Five particles with a power-law potential: the lowest level of each permutation symmetry

Five particles of equal mass move in the three-dimensional continuum at zero total momentum, with H = Σpᵢ²/2m + Σv(rᵢⱼ) over 10 pairs and v(r) = r⁶. Units are ħ = m = 1. Functions of their positions are sorted by Young diagrams, from the symmetric [5] to the antisymmetric [1,1,1,1,1]. Bound the bottom E of the spectrum for each diagram. Which orderings follow?

Bounds and ranges are rounded outwards (lower ends down, upper ends up). Gaps come from the printed numbers.

Pairs. At zero total momentum H is the sum over pairs of ap² + v with a = 2/5 (Hall–Post), so an even pair is above that operator's lowest even level, and an odd pair above its lowest odd one. These are at least 2.182 and 4.257. On average, even pairs outnumber odd ones by the diagram's content, Σ(column − row).
Stars. H is also half the sum, over each choice of a central particle, of the others moving independently around it in ap² + v with a = 1/4 (Lévy-Leblond). They must fill its levels as if each column of the diagram were one kind of fermion. Let Fₙ be the sum of the lowest n states; labels such as 1p count the levels within a partial wave. A column of length n then contributes [(5 − n)Fₙ + nFₙ₋₁]/2. The lowest states are at or above 1.533 (1s) and 2.993 (1p ×3).
diagram | content | even, odd pairs | pairs: E ≥
[5] | 10 | 10, 0 | 21.82
[4,1] | 5 | 7.5, 2.5 | 27.00
[3,2] | 2 | 6, 4 | 30.12
[3,1,1] | 0 | 5, 5 | 32.19
[2,2,1] | −2 | 4, 6 | 34.27
[2,1,1,1] | −5 | 2.5, 7.5 | 37.38
[1,1,1,1,1] | −10 | 0, 10 | 42.57
Stars beat pairs for none of these; for [1,1,1,1,1] they give 2.5 F₄ ≥ 26.28.

Upper bounds come from one determinant for each column, a product that has exactly that symmetry because the columns fill nested sets of oscillator orbitals, the lowest being exp(−r²/2s), filled in the order x, y, z, xx, xy, xz, yy, …. With Q quanta, their internal kinetic energy is (Q + 6)/2s, and their potential energy is a sum of Talmi integrals Iₖ, the means of v in the densities r²ᵏ exp(−r²/2s). As v is convex in r², any tangent α + λr² lies below it, and that solvable problem bounds E from the same side (envelope theory). The gap to the best lower bound is relative to the trial state's kinetic energy.
diagram | Q | ⟨V⟩ | s | E ≤ | envelope: E ≥ | gap
[5] | 0 | 10I₀ | 0.176 | 22.77 | 16.21 | 5.6%
[4,1] | 1 | (15/2)I₀ + (5/2)I₁ | 0.165 | 28.29 | 20.43 | 6.1%
[3,2] | 2 | (23/4)I₀ + (7/2)I₁ + (3/4)I₂ | 0.156 | 34.10 | 24.96 | 16%
[3,1,1] | 2 | 5I₀ + 5I₁ | 0.159 | 33.60 | 24.96 | 5.6%
[2,2,1] | 3 | (7/2)I₀ + (11/2)I₁ + I₂ | 0.152 | 39.42 | 29.78 | 17%
[2,1,1,1] | 3 | (5/2)I₀ + (15/2)I₁ | 0.155 | 38.81 | 29.78 | 4.9%
[1,1,1,1,1] | 5 | (81/8)I₁ − (11/4)I₂ + (21/8)I₃ | 0.141 | 52.08 | 40.24 | 24%

What follows. The bounds order 19 of the 21 pairs of diagrams, through chains of these steps: [5] is below [4,1]; [4,1] is below [3,2] and [3,1,1]; [3,2] and [3,1,1] are below [2,2,1] and [2,1,1,1]; [2,2,1] and [2,1,1,1] are below [1,1,1,1,1]. The step from [5] to [4,1] costs between 4.2 and 6.5.